Quantum Max Cut on a ring of 4 linked triangles, with weights

On 12 qubits, hᵢⱼ = (1 − SWAPᵢⱼ)/2 projects on a singlet. Bound the top eigenvalue λ of Σ w hᵢⱼ over the 16 edges:
w = 2 on 1–3, 1–12, 3–4, 4–6, 6–7, 7–9, 9–10, 10–12
w = 1 on 1–2, 2–3, 4–5, 5–6, 7–8, 8–9, 10–11, 11–12

Bounds are rounded outwards (lower ones down, upper ones up). Percentages come from the printed bounds, and the share of λ that the matching achieves is rounded down.

Any state's score bounds λ from below. A maximum cut, {1,2,4,5,7,8,10,11} | {3,6,9,12}, misses 1–2, 4–5, 7–8, 10–11, and scores 20/2 as a product state. Singlets on the matching 1–12, 3–4, 6–7, 9–10 leave 1/4 on the other edges, and score 8 + 16/4 = 12.

From above, a star of d edges has Σh ≤ (d+1)/2, so the positive parts of 2⟨h⟩ − 1 form a fractional matching. Its dual, yᵢ + yⱼ ≥ w with y = 1 on {1,3,4,6,7,9,10,12} (0 elsewhere), gives λ ≤ (24 + 8)/2 = 16.

Squares of Hermitian operators are nonnegative, and expand by h² = h and {hᵢⱼ, hᵢₖ} = (hᵢⱼ + hᵢₖ − hⱼₖ)/2. Images are under the 8 symmetries generated by (1 3)(4 12)(5 11)(6 10)(7 9) and (1 4 7 10)(2 5 8 11)(3 6 9 12).
  (5 − 2h₁,₂ − 3(h₁,₃ + h₁,₁₂))² = 25 − 10h₁,₂ − 13.5(h₁,₃ + h₁,₁₂) − 3(h₂,₃ + h₂,₁₂) − 4.5h₃,₁₂, weight 2, 8 images
  (7 − 3h₁,₂ − 4(h₁,₃ + h₁,₁₂))² = 49 − 21h₁,₂ − 26(h₁,₃ + h₁,₁₂) − 6(h₂,₃ + h₂,₁₂) − 8h₃,₁₂, weight 1, 8 images
The weighted sum is ≥ 0, with constant 8×2×25 + 8×49 = 792. Dropping non-edges, each coefficient of −h should reach 53w:
  8 edges like 1–2: 2×10 + 2×3 + 21 + 6 = 53
  1–3, 4–6, 7–9, 10–12: 2×2×13.5 + 2×26 = 106
  1–12, 3–4, 6–7, 9–10: 2×2×13.5 + 2×26 = 106
So λ ≤ 792/53 < 14.9434.

Diagonalization certifies 13.7269 ≤ λ ≤ 13.7270. Measured from the lower end, the stars are 17% off and these squares 8.9%. At level k of a hierarchy, a semidefinite program finds the best sum of squares of degree-k polynomials in Paulis or swaps:
  Pauli level 1 (12 moments): λ ≤ 18.7501, 37% off
  swap level 1 (224 moments): λ ≤ 14.2254, 3.6% off
  Pauli level 2 (224 moments, 0.3 s): λ ≤ 13.8340, 0.78% off
  swap level 1 plus products of two edges (657 moments, 0.7 s): λ ≤ 13.7285, 0.012% off

Uncertified ⟨h⟩ at swap level 1 (in brackets, the top eigenstate), for one edge of each symmetry class: 0.42 (0.39) on 1–2, 0.58 (0.54) on 1–3, 0.77 (0.79) on 1–12.

Total spin 6 scores 0. For each lower total spin S, the top eigenvalue, and its bound from swap level 1 with ⟨hS²⟩ = S(S+1)⟨h⟩ imposed:
  S = 5, irrep [11,1], dimension 12 − 1 = 11: 4.5; bound 4.527
  S = 4, irrep [10,2], dimension 66 − 12 = 54: 8.615; bound 8.938
  S = 3, irrep [9,3], dimension 220 − 66 = 154: 11.805; bound 12.158
  S = 2, irrep [8,4], dimension 495 − 220 = 275: 13.449; bound 13.863
  S = 1, irrep [7,5], dimension 792 − 495 = 297: 13.632; bound 14.195
  S = 0, irrep [6,6], dimension 924 − 792 = 132: 13.727; bound 14.225
Only S = 0, 1 and 2 have bounds reaching λ.

By the printed squares alone, the matching achieves 12/14.9434 ≥ 80.3% of λ.